Raising a lower bound a few operators at a time: one N–S π bond and one S–H σ bond of the singlet [N]S, with one electron added

The singlet HNS (SMILES [N]S). Bond lengths in Å: N–S 1.45; S–H 1.49. We keep 4 electrons in 4 atom-centred combinations of RHF/def2-SVP orbitals, and freeze the other 20. They are 1 = sp(S→H), 2 = s(H), 3 = p(N), 4 = p(S).

Let a_p and b_p remove an up and a down electron from orbital p, and E_pq = a_p†a_q + b_p†b_q. Then H = Σ h_pq E_pq + ½ Σ (pq|rs) (E_pq E_rs − δ_qr E_ps) is defined by these rounded integrals, with h_pq = h_qp and (pq|rs) = (qp|rs) = (rs|pq). Any others are set to zero. That can drop small repulsion integrals. With that and the rounding, this H is only a model of the active space. Energies are in millihartree.
h11 = −1715, h22 = −1510, h33 = −1211, h44 = −1602, h12 = −321, h34 = −145
(11|11) = 578, (11|22) = 395, (11|33) = 318, (11|44) = 458, (22|22) = 707, (22|33) = 238, (22|44) = 300, (33|33) = 738, (33|44) = 320, (44|44) = 492
(12|12) = 17, (13|13) = 2, (14|14) = 38, (23|23) = 2, (24|24) = 2, (34|34) = 6
(11|12) = 26, (11|34) = −2, (22|12) = 35, (22|34) = −2, (33|12) = −25, (33|34) = −11, (44|34) = 3
(13|14) = −2, (13|23) = −2

Here we add one electron, and keep the same orbitals and geometry.

E₀ is the lowest energy of this finite-basis H for 5 electrons with total spin 1/2. ⟨H⟩ is linear in the moments γ_pq = ⟨E_pq⟩ and Γ(pq|rs) = ⟨E_pq E_rs⟩ − δ_qr γ_ps, the spin-free one- and two-electron reduced density matrices (RDMs). As H is real, we can take the state to be real, with γ_pq = γ_qp and Γ(pq|rs) = Γ(rs|pq) = Γ(qp|sr). Minimizing ⟨H⟩ over all values of the moments that meet a chosen set of necessary conditions is a semidefinite program, and gives a lower bound (the variational 2-RDM method, or bootstrap).

Our operators are the excitations E_pq, the triplet excitations M_pq = √6 b_p†a_q, the singlet pairs S_pq = b_q a_p + b_p a_q, the triplet pairs T_pq = √6 a_q a_p, the hole pairs S† and T†, and c_p = √2 a_p and c†. The square roots only clear fractions. Averaging a state over all directions of its spin leaves γ and Γ unchanged, so we always do so, for trial states too. Then γ and Γ determine the averages of our operators' products. Normal ordering gives
⟨E_pq†E_rs⟩ = δ_pr γ_qs + Γ(qp|rs)
⟨M_pq†M_rs⟩ = 3δ_pr γ_qs − Γ(qp|rs) − 2Γ(qs|rp)
⟨S_pq†S_rs⟩ = Γ(pr|qs) + Γ(ps|qr)
⟨T_pq†T_rs⟩ = Γ(pr|qs) − Γ(ps|qr)
For holes, add 2δ_pq w_rs + 2δ_rs w_pq − δ_ps w_rq − δ_rq w_ps to each Γ(pq|rs), where w = δ − γ.

The N-representability conditions that we impose are:
- Sum rules, two for the number of electrons and one for the total spin: R = Σ γ_pp − 5, R_pq = Σ_r Γ(pq|rr) − 4γ_pq and V = Σ Γ(pq|qp) + 4 are zero.
- Box bounds: 0 ≤ γ_pp ≤ 2, 0 ≤ Γ(pp|qq) ≤ 4, and any other γ is within ±1 and Γ within ±2.
- ⟨A†A⟩ ≥ 0 for each single operator A above.
- The square O†O has ⟨O†O⟩ ≥ 0 for every real combination O of the operators in a chosen basis, so that their moment matrix ⟨A†B⟩ is positive semidefinite. It has a block for each type of operator, and the constant 1 counts as type E. Complete blocks give the P (S, T), Q (S†, T†) and G (E, M) conditions.

This H is small enough to diagonalize, so we do that first. To make a trial state, we take the main kets of the exact lowest state, and optimize and round their amplitudes. This trial state, which we don't normalize, gives an upper bound. In its kets, pq creates the singlet pair a_p†b_q† + a_q†b_p†, pp creates a_p†b_p†, and a lone p creates a_p†.
ψ = 50|12 44 3⟩ + 46|22 44 3⟩ + 37|11 44 3⟩ − 17|12 33 4⟩ − 15|22 33 4⟩ − 13|11 33 4⟩ − 2|11 22 3⟩
Its energy is U ≈ −4645.810, and its correlation energy, counted from the determinant of its most occupied natural orbitals, is 12.0. The orbitals hold 0.92, 1.09, 1.10 and 1.90 electrons, each rounded separately. By the gap we mean U minus the lower bound, and by a gain or loss a rise or fall of the lower bound. We also solve with complete blocks beforehand, and use that bound and E₀ to judge our progress and decide when to stop.

We start from the 18 operators that come nearest to annihilating ψ, and add 12 by a quick search that, after each solve, takes the candidate with the highest estimated gain per operator. That gives this basis:
Block E: E13, E14, E41, E42, E43
Block M: all but M13, M14, M23, M24, M31, M32 and M34
Block S: S33, S34
Block S†: all but S11†, S13† and S23†
Block T: T12
Block T†: T12†, T24†, T34†
Block c†: all but c3†
The bound is then −4675.45.

At each step we look for single operators or small groups that would rule out the current minimizer, and shortlist them, mainly by cheap estimates that use ψ. We try each candidate by solving again, and keep the one that raises the bound most per operator. Those that we show or work through are picked afterwards: the winner, and a sample that favours large gains and violations. Choices are made before rounding, and ties or very near ties are broken arbitrarily. Gains, losses and computed bounds follow from the rounded gaps, so a very small gain or loss shows as zero. Moments, matrix entries, weights and other diagnostics are each rounded from unrounded values, so they can disagree in the last digits, or show as zero when small. Numbers are computed in floating point unless they are called proved. Proved bounds are rounded outwards, and the windows between them come from the printed numbers, as do percentages. By the minimizer we mean the optimal moments, taken near their analytic centre if they aren't unique.

In tables, O combines the new operators, and perhaps some already in the basis, so that its square has a negative average at the minimizer.

Steps 1 and 2, showing only what we keep:
step | gap | add | O | ⟨O†O⟩ | in ψ | gain
1 | 29.64 | S11† | S33† + 0.9 S11† | −6.5 | 0.80 | 19.85
2 | 9.79 | S44 | S33 − 0.8 S34 + 0.2 S44 | −0.079 | 0.029 | 3.37

The dual solution is a certificate: it writes ⟨H⟩ as the bound plus nonnegative terms, such as weighted squares. A term's slack is its value in ψ, so the slacks add up to the gap and show where the bound, or ψ, falls short. In a tight certificate, an operator's square can therefore have a large weight only if the operator nearly annihilates ψ. A certificate's split into squares isn't unique, so squares that we quote in different places can come from different splits. If a square averages to −v at the minimizer, forcing it up to zero should raise the bound by about kv²/2, where k is its stiffness. A new operator often gains more than that, since it allows other squares too. One extra solve gives the stiffness of every square: 1/k = gᵀ(∇²Φ)⁻¹g, where g is the gradient of that average with respect to the independent moments, and Φ = −μ Σ log det is the interior-point solver's barrier, summed over the blocks and scalar inequalities, at the central path's point with μ = gap/200.

Step 3. The gap is 6.42. We try 26 candidates, and show 9.
(a) The minimizer has Γ(11|34) = −0.93 (0.28 in ψ; coefficient −4 in ⟨H⟩, counting every term with this moment). For A = S14† and B = S13†,
⟨A†A⟩ = 2 − γ11 − γ44 + Γ(11|44) + Γ(14|41) = 0.01
⟨A†B⟩ = −γ34 + Γ(11|34) + Γ(13|41) = −0.79, ⟨B†B⟩ = 2 − γ11 − γ33 + Γ(11|33) + Γ(13|31) = 0.54
So O = A + 0.7B has ⟨O†O⟩ = −0.83, against 0.066 in ψ.
Adding S13† would give the enlarged matrix the lowest eigenvalue −0.55, whose eigenvector's square has stiffness 11, which suggests a gain of 1.7. It gains 1.51.
(b) The minimizer has Γ(22|34) = 1.57 (0.33 in ψ; coefficient −4 in ⟨H⟩), γ22 = 1.09, Γ(22|33) = 1.12, Γ(22|44) = 2.16, Γ(23|32) = −0.57, Γ(23|42) = −0.78 and Γ(24|42) = −1.08. For O = M42 + 0.7 M32,
⟨O†O⟩ = [3γ22 − 2Γ(22|44) − Γ(24|42)] + 0.49[3γ22 − 2Γ(22|33) − Γ(23|32)] − 1.4[2Γ(22|34) + Γ(23|42)] = 0.03 + 0.78 − 3.30 = −2.49, against 0.20 in ψ.
Adding M32 would give eigenvalue −1.7 and stiffness 1.5, so we expect 2.2. It gains 1.65.
(c) For O = E42 + 0.7 E32,
⟨O†O⟩ = [γ22 + Γ(24|42)] + 0.49[γ22 + Γ(23|32)] + 1.4Γ(23|42) = 0.01 + 0.25 − 1.09 = −0.83, against 0.067 in ψ.
Adding E32 would give eigenvalue −0.55 and stiffness 14, so we expect 2.1. It gains 1.73.
Gains from other candidates: E22 → 1.26; E23 → 0.00; E31 → 0.57; S23† → 0.34; T13† and T14† → 1.95; T23† → 0.48.
We keep E32, which moves an electron from s(H) to p(N). The operator E32 + 3 E42 puts an electron into the combination of orbitals φ3 + 3φ4 (where φ_p is orbital p), which already holds 2.00 electrons. So its square averages to only 0.0082 in ψ, against 0.49 for E32 alone. The new certificate has E32 in the square of E42 + 0.2 E32 + 0.07 E13 − 0.07 E14, with weight 8.0.

Step 4. The gap is 4.69. We try 25 candidates, and show 8.
The minimizer has Γ(12|43) = 0.00 (0.29 in ψ; coefficient 0 in ⟨H⟩) and Γ(11|34) = 0.43 (0.28 in ψ; coefficient −4 in ⟨H⟩). For A = M41, B = M42 and C = M31,
⟨A†A⟩ = 3γ11 − 2Γ(11|44) − Γ(14|41) = 0.32
⟨A†B⟩ = 3γ12 − 2Γ(12|44) − Γ(14|42) = 0.11, ⟨B†B⟩ = 3γ22 − 2Γ(22|44) − Γ(24|42) = 0.04
⟨A†C⟩ = −2Γ(11|34) − Γ(13|41) = −0.64, ⟨B†C⟩ = −2Γ(12|43) − Γ(13|42) = 0.01, ⟨C†C⟩ = 3γ11 − 2Γ(11|33) − Γ(13|31) = 1.07
So O = A − 0.8B + 0.6C has ⟨O†O⟩ = −0.22, against 0.37 in ψ.
Adding M31 would give eigenvalue −0.12 and stiffness 0.033, so we expect less than 0.01. It gains 0.00.
Other candidates:
add | lowest eigenvector of the enlarged matrix | eigenvalue −v | eigenvector's square in ψ | k | kv²/2 | gain
E11 | 0.9 E43 − 0.3 E11 | −0.023 | 0.050 | 39 | 0.01 | 0.00
M14 | 0.9 M42 − 0.4 M41 + 0.08 M14 | −0.022 | 0.070 | 1800 | 0.44 | 0.46
M24 | 0.9 M42 − 0.4 M41 − 0.09 M24 | −0.020 | 0.070 | 2100 | 0.42 | 0.43
M31, M32 | 0.6 M42 − 0.6 M31 + 0.4 M32 − 0.3 M41 | −0.26 | 0.077 | 0.012 | <0.01 | 1.75
S11, S12 | 0.6 S11 + 0.6 S33 − 0.4 S12 − 0.4 S34 + … | −0.18 | 0.005 | 61 | 1.0 | 0.63
T14, T24 | 0.8 T14 − 0.7 T24 | −0.028 | 0.055 | 300 | 0.12 | 0.12
T14† | 0.9 T14† + 0.3 T24† | −0.0081 | 0.063 | 3400 | 0.11 | 0.20
We keep M31 and M32. The operator M32 + 3 M42 puts an electron into the combination of orbitals φ3 + 3φ4, which already holds 2.00 electrons. So its square averages to only 0.025 in ψ, against 1.5 for M32 alone. The new certificate has M32 in the square of M42 + 0.27 M32 − 0.07 M41 − 0.04 M31, with weight 49.

Step 5. The gap is 2.941. We try 23 candidates, and show 6.
The off-diagonal moments that lower the minimizer's energy most, relative to ψ, are Γ(14|14) = −0.08 (−0.02 in ψ; coefficient 38 in ⟨H⟩), γ34 = 0.309 (0.303 in ψ; coefficient −290 in ⟨H⟩) and Γ(11|34) = 0.34 (0.28 in ψ; coefficient −4 in ⟨H⟩).
The minimizer has γ44 = 1.889 (1.896 in ψ), Γ(34|44) = 0.308 (0.303 in ψ; coefficient 6 in ⟨H⟩), Γ(33|44) = 1.99, Γ(34|43) = −0.99 and Γ(44|44) = 1.791. For O = M44 + 0.34 M34,
⟨O†O⟩ = [3γ44 − 3Γ(44|44)] + 0.1156[3γ44 − 2Γ(33|44) − Γ(34|43)] − 2.04Γ(34|44) = 0.294 + 0.309 − 0.628 = −0.025, against 0.0002 in ψ.
Adding M34 would give eigenvalue −0.033 and stiffness 600, so we expect 0.33. It gains 0.513.
Other candidates:
add | eigenvector | −v | in ψ | k | kv²/2 | gain
M14 | 0.8 M42 − 0.6 M41 − 0.2 M31 + 0.1 M14 + … | −0.038 | 0.038 | 770 | 0.56 | 0.927
M24 | 0.7 M41 − 0.6 M42 + 0.2 M31 + 0.1 M24 + … | −0.039 | 0.041 | 690 | 0.52 | 0.893
S12 | 0.8 S33 − 0.6 S34 + 0.1 S44 − 0.04 S12 | −0.0022 | 0.0026 | 13000 | 0.031 | 0.087
T13†, T14† | 0.8 T14† − 0.4 T24† + 0.4 T13† | −0.022 | 0.0018 | 1200 | 0.29 | 0.385
T23† | 0.9 T24† + 0.4 T23† | −0.014 | 0.0093 | 2500 | 0.25 | 0.427
We keep M14, which moves an electron from p(S) to sp(S→H) and flips its spin.

Step 6. The gap is 2.014. We try 22 candidates, and show 8.
(a) The minimizer has Γ(12|34) = 0.38 (0.30 in ψ; coefficient 0 in ⟨H⟩) and Γ(14|24) = 0.047 (0.021 in ψ; coefficient 0 in ⟨H⟩). For A = M41, B = M32, C = M24 and D = M14,
⟨A†A⟩ = 3γ11 − 2Γ(11|44) − Γ(14|41) = 0.2268
⟨A†B⟩ = −2Γ(12|34) − Γ(14|32) = −0.5747, ⟨B†B⟩ = 3γ22 − 2Γ(22|33) − Γ(23|32) = 1.506
⟨A†C⟩ = −3Γ(14|24) = −0.1416, ⟨B†C⟩ = −3Γ(23|24) = −0.044, ⟨C†C⟩ = 3γ44 − 2Γ(22|44) − Γ(24|42) = 2.519
⟨A†D⟩ = −3Γ(14|14) = 0.130, ⟨B†D⟩ = −2Γ(13|24) − Γ(14|23) = 0.060, ⟨C†D⟩ = −2Γ(12|44) − Γ(14|42) = −2.777, ⟨D†D⟩ = 3γ44 − 2Γ(11|44) − Γ(14|41) = 3.14
So O = A + 0.4B + 0.3C + 0.2D has ⟨O†O⟩ = −0.0069, against 0.028 in ψ.
Adding M24 would give eigenvalue −0.010 and stiffness 2600, so we expect 0.13. It gains 0.272.
(b) The minimizer has Γ(22|34) = 0.28 (0.33 in ψ; coefficient −4 in ⟨H⟩) and γ34 = 0.310 (0.303 in ψ; coefficient −290 in ⟨H⟩). For A = T24† and B = T23†,
⟨A†A⟩ = 6 − 3γ22 − 3γ44 + Γ(22|44) − Γ(24|42) = 0.212
⟨A†B⟩ = −3γ34 + Γ(22|34) − Γ(23|42) = −0.503, ⟨B†B⟩ = 6 − 3γ22 − 3γ33 + Γ(22|33) − Γ(23|32) = 1.148
So O = A + 0.4B has ⟨O†O⟩ = −0.0067, against 0.0039 in ψ.
Adding T23† would give eigenvalue −0.0077 and stiffness 3700, so we expect 0.11. It gains 0.185.
Gains from other candidates: E12, E22 and E44 → 0.122; M23 → 0.081; M34 → 0.070; S11 and S12 → 0.228; S12 → 0.130; S12 and S22 → 0.230.
We keep M24, which moves an electron from p(S) to s(H) and flips its spin. The operator M24 + 0.9 M14 puts an electron into the bonding combination of s(H) and sp(S→H), φ2 + 0.9φ1, which already holds 1.98 electrons. So its square averages to only 0.093 in ψ, against 2.6 for M24 alone. The new certificate has M24 in the square of M42 + 0.54 M41 + 0.27 M32 + 0.21 M24 + 0.2 M14 + …, with weight 42.

Step 7. The gap is 1.742. We try 22 candidates, and show 9.
Slack in each block or other part of the certificate, leaving out any that rounds to zero: single operators 0.01, E 0.43, M 0.74, S 0.03, S† 0.52, T† 0.01.
Terms with most slack, taking at most one from each block: the square of M42 − 0.86 M41 − 0.42 M31 + 0.32 M32 + … with weight 25 has 0.63; the square of S14† + 0.68 S24† with weight 52 has 0.42.
The minimizer has Γ(22|34) = 0.28 (0.33 in ψ; coefficient −4 in ⟨H⟩) and Γ(24|42) = −1.042 (−1.030 in ψ; coefficient 2 in ⟨H⟩). For A = S24† and B = S23†,
⟨A†A⟩ = 2 − γ22 − γ44 + Γ(22|44) + Γ(24|42) = 0.0745
⟨A†B⟩ = −γ34 + Γ(22|34) + Γ(23|42) = −0.1755, ⟨B†B⟩ = 2 − γ22 − γ33 + Γ(22|33) + Γ(23|32) = 0.392
So O = A + 0.44B has ⟨O†O⟩ = −0.0040, against 0.0038 in ψ.
Adding S23† would give eigenvalue −0.0036 and stiffness 16000, so we expect 0.10. It gains 0.116.
Other candidates:
add | eigenvector | −v | in ψ | k | kv²/2 | gain
E11, E21, E33 | 0.7 E43 − 0.4 E11 + 0.4 E33 − 0.3 E21 | −0.0094 | 0.010 | 4500 | 0.20 | 0.239
S11 | 0.8 S33 − 0.6 S34 + 0.1 S44 + 0.09 S11 | −0.0059 | 0.0061 | 3800 | 0.066 | 0.173
S11, S12 | 0.6 S33 + 0.6 S11 − 0.4 S12 − 0.4 S34 + … | −0.091 | 0.0013 | 64 | 0.26 | 0.260
S12 | 0.8 S33 − 0.6 S34 + 0.1 S44 − 0.06 S12 | −0.0041 | 0.0045 | 8100 | 0.068 | 0.154
S12, S22 | 0.6 S33 + 0.5 S22 − 0.5 S12 − 0.4 S34 + … | −0.086 | 0.0014 | 76 | 0.28 | 0.267
S22 | 0.8 S33 − 0.6 S34 + 0.1 S44 + 0.05 S22 | −0.0027 | 0.0030 | 19000 | 0.069 | 0.125
T13†, T14† | 0.9 T14† + 0.4 T13† − 0.3 T24† | −0.0042 | 0.0015 | 630 | 0.006 | 0.004
T23† | 0.9 T24† + 0.4 T23† | −0.0059 | 0.0075 | 3200 | 0.056 | 0.094
We keep S11, which takes a singlet pair from sp(S→H).

Step 8. The gap is 1.569. We try 19 candidates, and show 10.
(a) The minimizer has Γ(22|34) = 0.28 (0.33 in ψ; coefficient −4 in ⟨H⟩) and Γ(24|42) = −1.043 (−1.030 in ψ; coefficient 2 in ⟨H⟩). For A = S24† and B = S23†,
⟨A†A⟩ = 2 − γ22 − γ44 + Γ(22|44) + Γ(24|42) = 0.0732
⟨A†B⟩ = −γ34 + Γ(22|34) + Γ(23|42) = −0.1745, ⟨B†B⟩ = 2 − γ22 − γ33 + Γ(22|33) + Γ(23|32) = 0.393
So O = A + 0.4B has ⟨O†O⟩ = −0.0035, against 0.0013 in ψ.
Adding S23† would give eigenvalue −0.0039 and stiffness 17000, so we expect 0.13. It gains 0.145.
(b) The minimizer has Γ(13|31) = −0.533 (−0.506 in ψ; coefficient 2 in ⟨H⟩) and Γ(13|32) = −0.528 (−0.539 in ψ; coefficient −4 in ⟨H⟩). For A = E31 and B = E32,
⟨A†A⟩ = γ11 + Γ(13|31) = 0.385
⟨A†B⟩ = γ12 + Γ(13|32) = 0.4485, ⟨B†B⟩ = γ22 + Γ(23|32) = 0.510
So O = A − 0.9B has ⟨O†O⟩ = −0.0092, against 0.015 in ψ.
Adding E31 would give eigenvalue −0.0076 and stiffness 2000, so we expect 0.058. It gains 0.058.
(c) The minimizer has Γ(11|34) = 0.34 (0.28 in ψ; coefficient −4 in ⟨H⟩) and Γ(11|33) = 1.06 (1.01 in ψ). For A = E43, B = E11, C = E33 and D = E21,
⟨A†A⟩ = γ33 + Γ(34|43) = 0.113
⟨A†B⟩ = Γ(11|34) = 0.3366, ⟨B†B⟩ = γ11 + Γ(11|11) = 1.247
⟨A†C⟩ = Γ(33|34) = 0.308, ⟨B†C⟩ = Γ(11|33) = 1.058, ⟨C†C⟩ = γ33 + Γ(33|33) = 1.320
⟨A†D⟩ = Γ(12|43) = 0.240, ⟨B†D⟩ = Γ(11|12) = 0.439, ⟨C†D⟩ = Γ(12|33) = 1.077, ⟨D†D⟩ = γ11 + Γ(12|21) = 1.502
So O = A − 0.6B + 0.5C − 0.37D has ⟨O†O⟩ = −0.014, against 0.021 in ψ.
Adding E11, E21 and E33 would give eigenvalue −0.0094 and stiffness 4500, so we expect 0.20. They gain 0.229, though none of them helps alone.
Gains from other candidates: E12, E22 and E44 → 0.167; E24 → 0.005; M13 and M23 → 0.120; S12 → 0.087; S22 → 0.048; T13† and T14† → 0.001; T23† → 0.086.
We keep S23†, which puts a singlet pair into s(H) and p(N). The operator S23† + 3 S24† puts an electron into the combination of orbitals φ3 + 3φ4, which already holds 2.00 electrons. So its square averages to only 0.0005 in ψ, against 0.41 for S23† alone. The new certificate has S23† in the square of S24† + 0.49 S23† − 0.25 S14†, with weight 61, and its cross terms with S23† supply −60 of the coefficient −290 of γ34 in ⟨H⟩.

Step 9. The gap is 1.424. We try 17 candidates, and show 6.
add | eigenvector | −v | in ψ | k | kv²/2 | gain
E11, E21, E33 | 0.7 E43 − 0.4 E11 + 0.4 E33 − 0.3 E21 | −0.010 | 0.010 | 4300 | 0.22 | 0.258
E12, E22, E44 | 0.8 E43 − 0.4 E44 + 0.4 E22 + 0.2 E12 | −0.0084 | 0.011 | 2300 | 0.081 | 0.090
M34 | 0.7 M44 + 0.6 M43 − 0.3 M21 + 0.2 M34 + … | −0.0055 | 0.0010 | 800 | 0.012 | 0.103
S12 | 0.6 S33 + 0.6 S11 − 0.4 S12 − 0.4 S34 + … | −0.034 | 0.0012 | 180 | 0.10 | 0.108
T14† | 0.8 T14† + 0.6 T24† | −0.0016 | 0.012 | 2700 | 0.003 | 0.004
T23† | 0.9 T24† + 0.4 T23† | −0.011 | 0.0083 | 2800 | 0.17 | 0.229
We keep T23†, which puts a triplet pair into s(H) and p(N). The operator T23† + 3 T24† puts an electron into the combination of orbitals φ3 + 3φ4, which already holds 2.00 electrons. So its square averages to only 0.002 in ψ, against 1.2 for T23† alone. The new certificate has T23† in the square of T24† + 0.41 T23†, with weight 34, and its cross terms with T23† supply −83 of the coefficient −290 of γ34 in ⟨H⟩.

Step 10. The gap is 1.195. We try 14 candidates, and show 8.
(a) The minimizer has Γ(12|34) = 0.36 (0.30 in ψ; coefficient 0 in ⟨H⟩) and Γ(14|32) = −0.179 (−0.151 in ψ; coefficient 0 in ⟨H⟩). For A = T24† and B = T13†,
⟨A†A⟩ = 6 − 3γ22 − 3γ44 + Γ(22|44) − Γ(24|42) = 0.1927
⟨A†B⟩ = Γ(12|34) − Γ(14|32) = 0.5414, ⟨B†B⟩ = 6 − 3γ11 − 3γ33 + Γ(11|33) − Γ(13|31) = 1.509
So O = A − 0.36B has ⟨O†O⟩ = −0.0015, against 0.0080 in ψ.
Adding T13† would give eigenvalue −0.0021 and stiffness 3300, so we expect 0.007. It gains 0.007.
(b) The minimizer has Γ(11|44) = 1.703 (1.733 in ψ) and Γ(13|41) = −0.159 (−0.141 in ψ; coefficient −4 in ⟨H⟩). For A = S14† and B = S13†,
⟨A†A⟩ = 2 − γ11 − γ44 + Γ(11|44) + Γ(14|41) = 0.0400
⟨A†B⟩ = −γ34 + Γ(11|34) + Γ(13|41) = −0.1428, ⟨B†B⟩ = 2 − γ11 − γ33 + Γ(11|33) + Γ(13|31) = 0.490
So O = A + 0.3B has ⟨O†O⟩ = −0.0016, against 0.00057 in ψ.
Adding S13† would give eigenvalue −0.0020 and stiffness 10000, so we expect 0.020. It gains 0.023.
(c) The minimizer has Γ(13|14) = 0.014 (−0.003 in ψ; coefficient −4 in ⟨H⟩) and Γ(13|24) = −0.015 (0.004 in ψ; coefficient 0 in ⟨H⟩). For A = S11, B = S12, C = S33 and D = S34,
⟨A†A⟩ = 2Γ(11|11) = 0.660
⟨A†B⟩ = 2Γ(11|12) = 0.879, ⟨B†B⟩ = Γ(11|22) + Γ(12|21) = 1.178
⟨A†C⟩ = 2Γ(13|13) = −0.007, ⟨B†C⟩ = 2Γ(13|23) = 0.008, ⟨C†C⟩ = 2Γ(33|33) = 0.421
⟨A†D⟩ = 2Γ(13|14) = 0.028, ⟨B†D⟩ = Γ(13|24) + Γ(14|23) = −0.030, ⟨C†D⟩ = 2Γ(33|34) = 0.613, ⟨D†D⟩ = Γ(33|44) + Γ(34|43) = 1.00
So O = A − 0.8B + 0.6C − 0.4D has ⟨O†O⟩ = −0.033, against 0.032 in ψ.
Adding S12 would give eigenvalue −0.038 and stiffness 160, so we expect 0.12. It gains 0.109.
Gains from other candidates: E11, E21 and E33 → 0.087; M13 → 0.060; M23 → 0.064; S22 → 0.070; T14† → 0.012.
We keep S12, which takes a singlet pair from sp(S→H) and s(H).

Step 11. The gap is 1.086. We try 13 candidates, and show 8.
Slack by part: single operators 0.02, E 0.10, M 0.38, S 0.02, S† 0.39, T† 0.18.
add | eigenvector | −v | in ψ | k | kv²/2 | gain
E11, E12, E21, E33 | 0.6 E11 − 0.6 E43 − 0.4 E33 + 0.3 E21 + … | −0.0079 | 0.0061 | 4500 | 0.14 | 0.195
E11, E21, E33 | 0.7 E43 − 0.4 E11 + 0.4 E33 − 0.3 E21 | −0.0050 | 0.0082 | 5400 | 0.068 | 0.088
M13, M23 | 0.9 M41 − 0.4 M42 + 0.2 M31 − 0.1 M23 + … | −0.0012 | 0.010 | 4500 | 0.003 | 0.028
M23 | 0.7 M42 − 0.7 M41 − 0.1 M31 + 0.022 M23 + … | −0.00071 | 0.0092 | 10000 | 0.003 | 0.020
M34 | 0.6 M12 + 0.5 M22 + 0.3 M44 + 0.1 M34 + … | −0.0014 | 0.00036 | 11000 | 0.011 | 0.032
S22 | 0.8 S12 − 0.5 S22 − 0.4 S11 + 0.04 S33 + … | −0.0032 | 0.00071 | 2800 | 0.014 | 0.020
S13† | 0.8 S14† − 0.6 S24† + 0.3 S13† − 0.1 S23† | −0.0023 | 0.00001 | 11000 | 0.029 | 0.029
T14† | 0.8 T24† + 0.6 T14† + 0.1 T23† | −0.0060 | 0.0080 | 2200 | 0.040 | 0.023
We keep E11, E12, E21 and E33. The new certificate has E12 in the square of E43 − 0.95 E11 + 0.63 E33 + 0.3 E12 + …, with weight 19.

Step 12. The gap is 0.891. We try 15 candidates, and show 6.
add | eigenvector | −v | in ψ | k | kv²/2 | gain
E22 | 0.6 E11 + 0.5 E21 − 0.4 E22 − 0.4 E12 + … | −0.0053 | 0.0035 | 16000 | 0.22 | 0.440
E44 | 0.8 E11 − 0.4 E33 + 0.4 E21 − 0.2 E44 + … | −0.0010 | 0.0033 | 89000 | 0.045 | 0.057
M34 | 0.7 M44 + 0.5 M43 + 0.3 M12 + 0.2 M34 + … | −0.0081 | 0.00056 | 1600 | 0.052 | 0.157
S22 | 0.7 S12 − 0.5 S22 − 0.4 S33 − 0.3 S11 + … | −0.0011 | 0.00079 | 9500 | 0.006 | 0.008
S13† | 0.7 S14† − 0.6 S24† + 0.4 S13† − 0.05 S23† | −0.0022 | 0.00015 | 34000 | 0.082 | 0.084
T14† | 0.8 T24† + 0.5 T14† + 0.1 T23† | −0.0051 | 0.0036 | 7900 | 0.10 | 0.116
We keep E22, which counts the electrons in s(H). To see why E21 and E22 go together, note that E21|12 44 3⟩ = E22|22 44 3⟩. These kets have amplitudes 50 and 46 in ψ, so they cancel in E21 − 1.1 E22. Its square averages to 0.078 in ψ, against 1.5 for E21 alone. The new certificate has E22 in the square of E11 + 0.87 E21 − 0.87 E22 − 0.68 E12 + …, with weight 85, and its cross terms with E22 supply −128 of the coefficient −642 of γ12 in ⟨H⟩.

With 16 operators added, the bound is −4646.261 and the gap is 0.451. We stop here, because little is left to gain in this way.

To judge what completing one block would gain, we can add up kv²/2 over the negative eigenvectors that it would have at the last minimizer:
block | lowest eigenvalue | Σ kv²/2 | gain
E | −0.0016 | 0.042 | 0.056
M | −0.0014 | 0.033 | 0.063
S | −0.0034 | 0.024 | 0.022
S† | −0.0011 | 0.047 | 0.035
T | 0.0047 | 0 | 0.000
T† | −0.000088 | <0.001 | 0.000
Completing every block, which gives all of P, Q and G, would leave a gap of 0.308. Adding the T1 and T2 conditions as well, ⟨O†O + OO†⟩ ≥ 0 for every cubic O, would leave 0.107.

Every eigenstate is also stationary, with ⟨[H, E_pq]⟩ = 0, which is linear in the same moments. For example, [E_pq, E_rs] = δ_qr E_ps − δ_ps E_rq gives
⟨[H, E12]⟩ = 321γ11 − 205γ12 − 321γ22 − 26Γ(11|11) + 149Γ(11|12) − 9Γ(11|22) + 25Γ(11|33) − 9Γ(12|12) − 9Γ(12|21) − 278Γ(12|22) + 80Γ(12|33) + 158Γ(12|44) + 2Γ(13|13) − 2Γ(13|24) + 2Γ(13|31) − 2Γ(13|42) − 2Γ(14|23) + 36Γ(14|24) − 2Γ(14|32) + 36Γ(14|42) + 35Γ(22|22) − 25Γ(22|33) − 2Γ(23|23) − 2Γ(23|32).
This is what the most violated of these conditions would have gained at step 3, where the gap was 6.42 and our choice gained 1.73:
condition | value at the minimizer | gain
⟨[H, E12]⟩ = 0 | −2.8 | 0.00
⟨[H, E34]⟩ = 0 | 99 | 0.00
Imposing them for all p and q gains 0.00 at that step, 0.000 with the final basis, and 0.000 with complete blocks.

For a proof in whole numbers, we take the conditions that we chose, and leave out operators or split blocks wherever that loses little. We then search for whole numbers near their sum-of-squares certificate for 100⟨H⟩, by lattice reduction and simulated annealing. Each Gram matrix Z below is given by its lower triangle. It is positive semidefinite, since in Gaussian elimination every pivot is positive, and so Σ Z_AB ⟨A†B⟩ ≥ 0.

E11: 8592
E21: 7409 6409
E22: −7364 −6386 6382
E12: −5836 −5042 5024 3973
E33: −1240 −1056 1033 831 194
E43: −319 −229 174 180 92 171
Pivots: 8592, 20, 6.3, 0.40, 0.44, 1.2

E41: 3848
E42: −1058 468
E32: 768 −154 172
E14: 120 −39 22 4
Pivots: 3848, 177, 0.27, 0.05

M12: 3911
M11: −3628 3745
M21: −2456 2641 1922
M22: 1774 −1538 −1036 854
M43: 452 −272 −123 232 194
M33: 194 −134 −71 96 69 25
M44: 270 −266 −187 120 21 10 20
Pivots: 3911, 380, 33, 0.12, 72, 0.02, 0.07

M42: 6823
M41: −1233 2824
M32: 2095 −136 667
M31: −352 744 −46 198
M14: 875 92 292 20 137
M24: 748 212 262 52 130 129
Pivots: 6823, 2601, 1.1, 0.17, 0.27, 0.0009

S33: 6465
S34: −4392 2984
S11: 218 −153 141
S44: 749 −509 30 87
S12: −133 94 −106 −19 80
Pivots: 6465, 0.29, 52, 0.06, 0.10

S33†: 9484
S22†: 50 7254
S12†: 33 4660 3624
S44†: −599 1172 1669 2402
S34†: 3232 393 411 23 1269
S11†: −168 −738 261 998 83 937
Pivots: 9484, 7254, 630, 842, 104, 0.05

S24†: 7302
S14†: 121 1983
S23†: 2713 −598 1217
Pivots: 7302, 1981, 0.33

T12†: 12567
T34†: 131 3452
Pivots: 12567, 3451

Sum rules: −51536 R + 29456 R11 − 4488 R12 + 17091 R22 + 4952 R33 + 2670 R34 + 19751 R44 − 69 V
Subtract the averages of all these from 100⟨H⟩. For example, these coefficients of 100⟨H⟩ split as follows:
γ12: −64200 = −26560 (E) − 35658 (M) − 19926 (S†) + 17952 (sum rules) − 8 (remainder)
γ34: −29000 = 126 (M) − 18446 (S†) − 10680 (sum rules)
Γ(12|22): 7000 = −2724 (E) − 4428 (M) + 18640 (S†) − 4488 (sum rules)
Γ(12|33): −5000 = −450 (E) − 62 (M) − 4488 (sum rules)
Γ(14|41): 3800 = 3852 (E) − 1897 (M) + 1983 (S†) − 138 (sum rules)
The remainder is −464616 − 8γ12 − 4γ44, which by the box bounds is at least −464632.
So E₀ ≥ −464632/100. The computed bound was −4646.261, so this shorter proof gives up 0.059.

With the trial state, we have proved −4646.320 ≤ E₀ ≤ −4645.810, a window of 0.510, or 4.3% of ψ's correlation energy. Our earlier diagonalization gave E₀ ≈ −4645.917, so the lower bound is off by 0.403 and the upper by 0.107.